The order of the low levels of LiHeH⁴⁺ (line with spacings R and 5R/4, R = 1.25 bohr)

Two electrons move in the continuum around fixed nuclei: He, Li and H lie on a line in that order, with spacings R and 5R/4, where R = 1.25. In atomic units Ĥ = h₁ + h₂ + 1/r₁₂, with h = −∇²/2 − 2/r_He − 3/r_Li − 1/r_H. Energies omit the nuclear repulsion, 6/1.25 + 3/1.5625 + 2/2.8125 ≈ 7.431. The point group is C∞v, of whose rotations about the z axis only multiples of 45° are used to sort the states. Levels are numbered 1¹Σ⁺, 2¹Σ⁺, … in each sector. How much of their order can be proved?

Bounds are rounded outwards (lower ones down, upper ones up). Gaps come from the printed numbers.

The states of h below −0.87 are counted by the eigenvalues above 1 of its Birman–Schwinger kernel. Expanding that in 1950 Sturmians, with a bound on the rest, shows that eigenvalue number 31 is at most 0.976, so there are only 30: 10×σ + 6×π + 3×δ + φ. Gaussian orbitals |i⟩ approximate those, and 3×σ + 2×π more allow for correlation. Bounds on their residuals prove h ≥ Σ eᵢ|i⟩⟨i| − 0.87(1 − P), where P projects on all 37. These are the main ones used below, with their radius about the centre of charge, their mean inverse distance from each kind of centre (which shows where they sit) and their e:

orbital | √⟨r²⟩ | ⟨1/r_He⟩ | ⟨1/r_Li⟩ | ⟨1/r_H⟩ | e
1σ | 0.603 | 0.89 | 2.93 | 0.62 | −6.790
2σ | 1.23 | 2.09 | 1.03 | 0.42 | −4.443
3σ | 1.71 | 0.48 | 0.90 | 1.22 | −2.963
1π | 1.39 | 0.72 | 0.92 | 0.50 | −2.898
4σ | 1.9 | 0.70 | 0.70 | 0.56 | −2.194
2π | 2.1 | 0.61 | 0.59 | 0.51 | −1.899
5σ | 2.4 | 0.73 | 0.60 | 0.37 | −1.883
1δ | 2.3 | 0.47 | 0.52 | 0.39 | −1.645
3π | 2.9 | 0.41 | 0.51 | 0.37 | −1.521
6σ | 3.0 | 0.41 | 0.56 | 0.58 | −1.512

Without repulsion a configuration has its bare energy, the sum of its e. A state with an electron outside P is only known to lie above −6.790 − 0.87 = −7.660, a ceiling on every bound from these orbitals. Bazley's projection restores part of the repulsion: by Cauchy–Schwarz, 1/r₁₂ is at least the operator that is (Q r₁₂ Q)⁻¹ on a set Q of configurations and 0 elsewhere, so that replacement lowers every level. Here Q holds all 1369 products, and the true Ĥ in the same space gives upper bounds (39 s). Each gap is relative to the level's distance below the one-electron ion at −6.788.

level | leading configuration (uncertified) | its bare energy | lower | upper | gap
1¹Σ⁺ | (1σ)² 95% | −6.790 − 6.790 = −13.580 | −12.052 | −11.918 | 2.6%
1³Σ⁺ | 1σ 2σ over 99% | −6.790 − 4.443 = −11.233 | −10.472 | −10.445 | 0.74%
2¹Σ⁺ | 1σ 2σ 94% | −6.790 − 4.443 = −11.233 | −10.265 | −10.168 | 2.9%
2³Σ⁺ | 1σ 3σ 98% | −6.790 − 2.963 = −9.753 | −9.102 | −9.085 | 0.74%
3¹Σ⁺ | 1σ 3σ 93% | −6.790 − 2.963 = −9.753 | −9.016 | −8.967 | 2.2%
1³Π | 1σ 1π 97% | −6.790 − 2.898 = −9.688 | −8.943 | −8.922 | 0.98%
1¹Π | 1σ 1π 94% | −6.790 − 2.898 = −9.688 | −8.861 | −8.819 | 2.1%
3³Σ⁺ | 1σ 4σ 92% | −6.790 − 2.194 = −8.984 | −8.419 | −8.395 | 1.5%
4¹Σ⁺ | 1σ 4σ 86% | −6.790 − 2.194 = −8.984 | −8.406 | −8.377 | 1.8%
4³Σ⁺ | 1σ 5σ 89% | −6.790 − 1.883 = −8.673 | −8.199 | −8.172 | 2.0%
2³Π | 1σ 2π 95% | −6.790 − 1.899 = −8.689 | −8.165 | −8.145 | 1.5%
5¹Σ⁺ | 1σ 5σ 80% | −6.790 − 1.883 = −8.673 | −8.164 | −8.108 | 4.2%
2¹Π | 1σ 2π 94% | −6.790 − 1.899 = −8.689 | −8.160 | −8.138 | 1.6%
1³Δ | 1σ 1δ 94% | −6.790 − 1.645 = −8.435 | −7.975 | −7.947 | 2.4%
1¹Δ | 1σ 1δ 93% | −6.790 − 1.645 = −8.435 | −7.974 | −7.943 | 2.7%
3³Π | 1σ 3π 90% | −6.790 − 1.521 = −8.311 | −7.892 | −7.875 | 1.6%
5³Σ⁺ | 1σ 6σ 84% | −6.790 − 1.512 = −8.302 | −7.891 | −7.874 | 1.6%

The same calculation puts every other level at −7.867 or above, so exactly 5·1 + 3·2 + 5·3 + 4·6 = 50 states lie lower, counting each level's spin and spatial degeneracy. The proved order is 1¹Σ⁺ < 1³Σ⁺ < 2¹Σ⁺ < 2³Σ⁺ < 3¹Σ⁺ < 1³Π < 1¹Π < {3³Σ⁺, 4¹Σ⁺} < 4³Σ⁺ < {2³Π, 5¹Σ⁺, 2¹Π} < {1³Δ, 1¹Δ} < {3³Π, 5³Σ⁺}, with overlapping enclosures in braces.

Separate Temple–Lehmann bounds with correlated Gaussians narrow 1¹Σ⁺ to [−11.9285534, −11.9285242], 1³Σ⁺ to [−10.4478806, −10.4478310], 2¹Σ⁺ to [−10.18039, −10.18012] and 1³Π to [−8.925855, −8.925462].

Where one configuration makes up at least half of both a triplet and a singlet of the same symmetry, the best of these enclosures test Hund's rule. The means are those of the pure configuration in each spin:

configuration | levels | ⟨r₁₂⟩ | ⟨1/r₁₂⟩ | singlet − triplet | lower level
1σ 2σ | 1³Σ⁺, 2¹Σ⁺ | 1.42, 1.23 | 0.800, 1.09 | [0.2674410, 0.2677606] | triplet
1σ 3σ | 2³Σ⁺, 3¹Σ⁺ | 1.67, 1.62 | 0.694, 0.845 | [0.069, 0.135] | triplet
1σ 1π | 1³Π, 1¹Π | 1.47, 1.34 | 0.805, 0.966 | [0.064462, 0.106855] | triplet
1σ 4σ | 3³Σ⁺, 4¹Σ⁺ | 1.86, 1.85 | 0.624, 0.679 | [−0.011, 0.042] | undecided
1σ 5σ | 4³Σ⁺, 5¹Σ⁺ | 2.39, 2.37 | 0.524, 0.608 | [0.008, 0.091] | triplet
1σ 2π | 2³Π, 2¹Π | 2.03, 2.02 | 0.573, 0.592 | [−0.015, 0.027] | undecided
1σ 1δ | 1³Δ, 1¹Δ | 2.25, 2.25 | 0.516, 0.524 | [−0.027, 0.032] | undecided